Zero-point isotope shift between ⁶Li¹³⁰Te and ⁷Li¹³⁰Te

The ²Π state of ⁶Li¹³⁰Te, not rotating and with electron spin ignored, is modelled in cm⁻¹ on the whole line by

H = −2.9323 d²/dx² + V, V = 19990y² − 1000y³ + 1100y⁴ − 400y⁵, y = 1 − e⁻ˣ < 1.

Here x = 1(r − 2.515) for a bond length r in Å, and the reduced mass 5.7489 u gives the kinetic coefficient K = 2.9323. V was fitted to CCSD(T)/def2-TZVPP energies from 2.12 to 3.11 Å (rms error 3 cm⁻¹ about its unrounded minimum) and made to keep a single well outside that range; the rounded numbers define H.

For ⁷Li¹³⁰Te (reduced mass 6.6565 u) V is the same and K = 2.5325. With E(K) the lowest eigenvalue, bound Δ = E(2.9323) − E(2.5325), and the rms spread of r in ⁶Li¹³⁰Te. All claims are about this model, not about experiment.

Bounds, including derived ones and any figure marked "at least", are rounded outwards (lower ones down, upper ones up). Percentages of Δ come from the printed bounds, and ⟨V⟩ is the printed upper bound less the kinetic energy.

Sturm's theorem gives V ≥ 19689y², a Morse curve, so at each K used below

E(K) ≥ √(19689K) − K/4.

This is 239.54 for ⁶Li¹³⁰Te and 222.66 for ⁷Li¹³⁰Te. The state exp(−px − be⁻ˣ) has kinetic energy Kp/2. For ⁶Li¹³⁰Te, p = 82.16 and b = 82.7 give 120.45888 and ⟨V⟩ ≈ 120.99680, so E ≤ 241.45568, with energy variance 1.582. For ⁷Li¹³⁰Te, p = 88.46 and b = 89 give 112.01248 and ⟨V⟩ ≈ 112.42277, so E ≤ 224.43525, with energy variance 1.268. From V ≥ 19600y², the next levels are at least 712.6 and 662.6. Temple's inequality subtracts 1.582/471.14 and 1.268/438.16, leaving the lower bounds 241.45231 and 224.43234.

Subtracting gives 15.1 ≤ Δ ≤ 18.8 with the Morse bound. But H is linear in K, so E(K) is concave, and the slope Δ/0.3998 lies between those of chords reaching a distance h further out on either side, to fictitious masses. Errors in E are then multiplied by 0.3998/h, while curvature costs more as h grows. With h = 1, the Morse formula gives E(3.9323) ≥ 277.26 and E(1.5325) ≥ 173.32, so

(277.26 − 241.45568)/1 ≤ Δ/0.3998 ≤ (224.43525 − 173.32)/1, or 14.3 ≤ Δ ≤ 20.5.

The table repeats this with three grades of bound on E, each also calculated at the fictitious masses. The last multiplies the trial state by a sextic in y (6 ms per mass), which gives [241.4546147, 241.4546148] and [224.4343020, 224.4343021] for the two real ones.

Δ from | Morse | Temple | Temple, 7 functions
subtraction | [15.1, 18.8] | [17.0170, 17.0234] | [17.0203126, 17.0203128]
h = 1 | [14.3, 20.5] | [15.2, 19.9] | [15.2, 19.9]
h = 0.4 | [13.8, 20.1] | [15.8, 18.5] | [15.8, 18.5]
h = 0.1 | [8, 25] | [16.2, 17.9] | [16.2, 17.9]
h = 0.03 | [−10, 42] | [16.3, 17.8] | [16.3, 17.8]
h = 0.005 | [−138, 160] | [16.1, 18.0] | [16.4, 17.7]

With the Morse bound, subtraction (22% of Δ) beats the best chords (36%, at h = 1). With Temple's, subtraction (0.038% of Δ) beats the best chords (8.8%, at h = 0.03). With 7 functions, subtraction (1.2×10⁻⁶% of Δ) beats the best chords (7.6%, at h = 0.005). The table's best ends give 17.0203126 ≤ Δ ≤ 17.0203128 cm⁻¹. The harmonic rule √19990·(√2.9323 − √2.5325) = 17.1095 is too high by at least 0.089; less the Morse term 0.3998/4 it is 17.0096, too low by at least 0.010.

The slope dE/dK is ⟨−d²/dx²⟩. Chords to K = 2.9323 ± 0.003, with 11 functions, put it between 41.0493 and 41.0705, so Heisenberg's inequality gives Var x ≥ 1/(4·41.0705). In the other direction, the sum rule Σₙ(Eₙ − E₀)|x₀ₙ|² = 2.9323 gives Var x ≤ 2.9323/(E₁ − E₀). From V ≥ 19680y², E₂ ≥ 1182, and Lehmann's method with 10 functions proves E₁ − E₀ ≥ 478.363. Dividing by the scale 1 Å⁻¹, the rms spread of r in ⁶Li¹³⁰Te lies in [7.801, 7.830] pm. A grid solution has 7.816 pm, with 0.67% of the sum rule beyond n = 1 (both uncertified). The harmonic value 7.7819 pm is too low by at least 0.019 pm.

Gaps and ratios use the printed bounds unless stated. Intermediate decimals and uncertified values are each rounded from full precision.